Cutting a C₁₂H₁₂ hydrocarbon with one pentagon into fragments: lower bounds in the Hubbard model

The molecule is C₁₂H₁₂, with the SMILES C=CC1=CC(C=C)=C(C=C)C1=C. Its 12 carbons, numbered in that order, have one π orbital each, and the 12 bonds are 1–2–…–7, 8–9–10, 11–12, 3–11, 5–8 and 8–11. The Hamiltonian is H = −t Σ hᵢⱼ + U Σ nᵢ↑nᵢ↓, where hᵢⱼ = Σσ (c†ᵢσ cⱼσ + h.c.) hops along a bond. Here t = 1 and U = 2, so energies are in units of t.

We bound E₀, the lowest energy of this finite lattice model with 12 π electrons, using interacting pieces of at most six atoms.

Bounds are rounded outwards (lower ones down, upper ones up), unless marked “about”. Gaps and percentages come from the printed numbers.

From above, the best determinant found, which breaks spin symmetry with |n↑ − n↓| up to 0.51, gives −8.933 and a Lanczos vector of spin 0 over 853,776 determinants gives E₀ ≤ −9.856, with a hopping energy of −13.9. For a lower bound, put xᵢ = nᵢ − 1 and qᵢ = xᵢ²/2. Since Σxᵢ = 0, the on-site terms equal 2Σqᵢ, and any multiple μΣxᵢ can be subtracted. If H is cut into pieces, E₀ is at least the sum of their lowest eigenvalues, each taken over all electron numbers N and spins S (Anderson's bound).

Start with the bonds. Each term is shared equally among those of the 12 pieces that contain it. Here μ = 0. Like pieces share a row.

piece | how many | N, S | energy ≥
−h₁₂ + 2q₁ + q₂ | 3 | 2, 0 | −1.38601
−h₂₃ + q₂ + (2/3)q₃ | 5 | 2, 0 | −1.62628
−h₃,₁₁ + (2/3)(q₃ + q₁₁) | 3 | 2, 0 | −1.69426
−h₁₁,₁₂ + (2/3)q₁₁ + 2q₁₂ | 1 | 2, 0 | −1.44152

So E₀ ≥ −3×1.38601 − 5×1.62628 − 3×1.69426 − 1.44152 = −18.81373. The pieces' ground states disagree: ⟨q₁₁⟩ is 0.171 in {11, 12} but 0.209 in {8, 11} (the trial state has 0.183). Moving a little of a term to the piece where it contributes the higher energy raises the sum.

The next table tunes the shares, then adds a free-electron piece that spans the whole graph (its minimum is −Σ|one-electron levels|), and then lets overlapping pieces trade terms Sᵢ·Sⱼ, xᵢxⱼ and longer hops that cancel in the sum. Each entry has its own tuned μ. A piece that lies inside a larger one is dropped. A linking piece is a bond that those rings miss, with its neighbours if that makes at most six.

pieces | how many | atoms in each | equal | tuned | free piece | trades | gap/hopping energy | seconds
bonds | 12 | 2 | −18.814 | −18.739 | −12.811 | −12.811 | 21% | 3.2
stars (an atom and its neighbours) | 8 | 3–4 | −11.768 | −10.841 | −10.807 | −10.749 | 6.4% | 3.2
connected triples | 16 | 3 | −13.357 | −12.225 | −11.416 | −11.316 | 11% | 5.8
pentagons with linking pieces | 5 | 4–5 | −11.194 | −10.635 | −10.619 | −10.422 | 4.1% | 5.4
connected sets of four | 26 | 4 | −13.619 | −10.841 | −10.806 | −10.602 | 5.4% | 24
bonds with all their neighbours | 8 | 5–6 | −12.175 | −10.677 | −10.636 | −10.285 | 3.1% | 31

For the bonds with all their neighbours, the three steps remove 65%, 2% and 15% of the equal shares' gap. Without the free piece, the tuned bonds do worse than simply dropping U, which gives about −14.88.

Here is a whole certificate on the pentagons with linking pieces, with the shares from the column “tuned” rounded. Here μ = −0.1. A piece's slack is its mean in the trial state less its bound.

piece | copies | N, S | energy ≥ | slack
−(h₁₂ + h₂₃) − 0.4h₃₄ − 0.3h₃,₁₁ + 2(q₁ + q₂) + 1.5q₃ + 0.2q₄ + 0.1(x₁ + x₂) − 0.1x₃ | 1 | 5, 1/2 | −2.428 | 0.144
−0.6(h₃₄ + h₄₅) − 0.2(h₃,₁₁ + h₈,₁₁) − 0.3h₅₈ + 0.5(q₃ + q₅ + q₈) + 1.7q₄ + 0.1q₁₁ + 0.2(x₃ + x₈) + 0.1(x₄ + x₅ + x₁₁) | 1 | 5, 1/2 | −1.656 | 0.243
−0.5h₃,₁₁ − 0.6h₈,₁₁ − h₁₁,₁₂ + 1.9q₁₁ + 2q₁₂ + 0.1x₁₂ | 1 | tie, 3 to 5 electrons | −1.794 | 0.099
−0.4(h₄₅ + h₅₈) − (h₅₆ + h₆₇) + 0.1q₄ + 1.5q₅ + 2(q₆ + q₇) − 0.1q₈ + 0.1(x₆ + x₇) | 1 | 4, 0 | −2.571 | 0.174
−0.3h₅₈ − (h₈₉ + h₉,₁₀) − 0.2h₈,₁₁ + 1.6q₈ + 2(q₉ + q₁₀) − 0.1x₈ + 0.1(x₉ + x₁₀) | 1 | tie, 4 to 6 electrons | −2.228 | 0.160

So E₀ ≥ −2.428 − 1.656 − 1.794 − 2.571 − 2.228 = −10.677. The slacks add up to 0.820, which is this certificate's gap up to rounding, and 30% of that lies in the piece on {3, 4, 5, 8, 11}. The best entry in the table of all the cuts gives −10.285 ≤ E₀ ≤ −9.856.